Pairing of 4 active spin-½ atoms in shells of a circular trap: quasi-spin bounds

Above one frozen level, the model keeps four levels at ε = 0, 1, 2, 3 (in model units), with room for Ω = 2, 3, 4, 5 time-reversed pairs. All 4 spin-½ atoms are paired (seniority 0). With p_j pairs in level j, and S₊ = Σ S_j₊ creating a pair in any state,
H = 2 p₂ + 4 p₃ + 6 p₄ − G S₊S₋, G = 0.3.
Bound the lowest energy E in this sector.

Bounds are rounded outwards (lower ones down, upper ones up), and the terms that go into them to the safe side. Gaps come from the printed numbers, unless stated otherwise.

The levels are quasi-spins 1, 3/2, 2, 5/2, with S_j₊S_j₋ = p_j(Ω_j − p_j + 1). The Fermi sea p = (2, 0, 0, 0) gives E ≤ 0 − 0.3·(2·1) = −0.6. The total quasi-spin is ≤ 7, so its Casimir gives S₊S₋ ≤ 2·13 = 26 and E ≥ 0 − 0.3·26 = −7.8. The state φ that attains 26 fills each level to 1/7, and has energy (1/7)·52 − 7.8 ≤ −0.371.

Schur complement. The state φ draws 2 of 14 places without replacement, so its energy variance is (2·12/13)·[256/14 − (52/14)²] ≤ 8.2889. Orthogonal to φ the quasi-spin is ≤ 6, so S₊S₋ ≤ 1·12 and H ≥ 0 − 0.3·12 = −3.6. With φ's energy rounded down, the lower root of (−0.3715 − E)(−3.6 − E) = 8.2889 gives E ≥ −5.287.

Cooper pairs as bosons. Since p_j ≥ S_j₊S_j₋/Ω_j, Cauchy–Schwarz shows that each pair has at least the energy z, for any z < 0 with G Σ Ω_j/(2ε_j − z) ≤ 1. At z = −1.7046 that sum is 0.3·(2/1.7046 + 3/3.7046 + 4/5.7046 + 5/7.7046) < 1, so E ≥ 2·(−1.7046) ≥ −3.410.

Two-level pieces. Write H as a sum of three pieces, each with one step of the spectrum and a share of G, so that E is at least the sum of their minima. With q pairs above level k, a piece is tridiagonal in q, for two quasi-spins that Perron–Frobenius makes maximal.
k | piece | quasi-spins | q | lowest ≥
1 | 2 q − 0.147 S₊S₋ | 1, 6 | 0 to 2 | −1.1552
2 | 2 q − 0.117 S₊S₋ | 5/2, 9/2 | 0 to 2 | −1.5476
3 | 2 q − 0.036 S₊S₋ | 9/2, 5/2 | 0 to 2 | −0.6254
Piece 1 has diagonal (−0.294, −0.058, 0.766) and off-diagonal −0.147·(√24, √44). Shifted by 1.1552, its pivots are 0.861, 0.495, 0.00039 > 0.
Piece 2 has diagonal (−0.936, 0.362, 2.128) and off-diagonal −0.117·(√72, √80). Shifted by 1.5476, its pivots are 0.612, 0.298, 0.0016 > 0.
Piece 3 has diagonal (−0.576, 1.496, 3.712) and off-diagonal −0.036·(√80, √72). Shifted by 0.6254, its pivots are 0.0494, 0.0226, 0.21 > 0.
Summing all three, E ≥ −3.329.

Barta. No off-diagonal element of H is positive, so E is at least the least local energy Hψ/ψ of any ψ > 0. With the amplitude Π x_j^p_j on each placement of the 2 pairs, Hψ/ψ = Σ 2ε_j p_j − G[2 + (Σ p_j/x_j)(Σ (Ω_j − p_j) x_j)]. For x = 1, 0.4601, 0.2988, 0.2212, the five lowest of the 10 fillings p and the highest are
(0, 0, 0, 2): 12 − 0.3·(2 + 9.0416·5.2391) ≥ −2.811
(0, 2, 0, 0): 4 − 0.3·(2 + 4.3469·4.7613) ≥ −2.810
(2, 0, 0, 0): 0 − 0.3·(2 + 2·3.6815) ≥ −2.809
(0, 0, 2, 0): 8 − 0.3·(2 + 6.6935·5.0839) ≥ −2.809
(0, 0, 1, 1): 10 − 0.3·(2 + 7.8676·5.1615) ≥ −2.783
(1, 0, 0, 1): 6 − 0.3·(2 + 5.5208·4.4603) ≥ −1.988
So E ≥ −2.811.

The projected BCS state (S₁₊ + 0.46 S₂₊ + 0.29 S₃₊ + 0.21 S₄₊)²|0⟩/2! has a squared norm of about 4.01, the t² coefficient of (1 + t)² (1 + 0.2116 t)³ (1 + 0.0841 t)⁴ (1 + 0.0441 t)⁵. It has ⟨p⟩ ≈ 1.09, 0.472, 0.261, 0.173 and, from unrounded values, Σ 2ε_j⟨p_j⟩ ≤ 3.02683 and ⟨S₊S₋⟩ ≥ 18.63444, so E ≤ 3.02683 − 0.3·18.63444 ≤ −2.5635. Barta's least and greatest local energies Hψ/ψ for a converged ψ > 0 (10 components, 10 ms) give −2.5724 ≤ E ≤ −2.5723, with ⟨p⟩ ≈ 1.11, 0.474, 0.254, 0.167. That upper bound is a gain of 1.9723 on the sea, of which this projected state misses 0.45%.

The column G = 0.3 gives the gap from each lower bound above to −2.5723, as a share of that gain. The other two use their own gains, and retuned, unrounded bounds.
method | G = 0.075 | G = 0.3 | G = 1.2 | time
Casimir | 3515% | 265% | 32% | <1 ms
Schur | 3630% | 138% | 1.4% | <1 ms
bosons | 11% | 42% | 11% | 80 ms
two-level pieces | 141% | 38% | 1.3% | 30 ms
Barta | 85% | 12% | 0.22% | 20 ms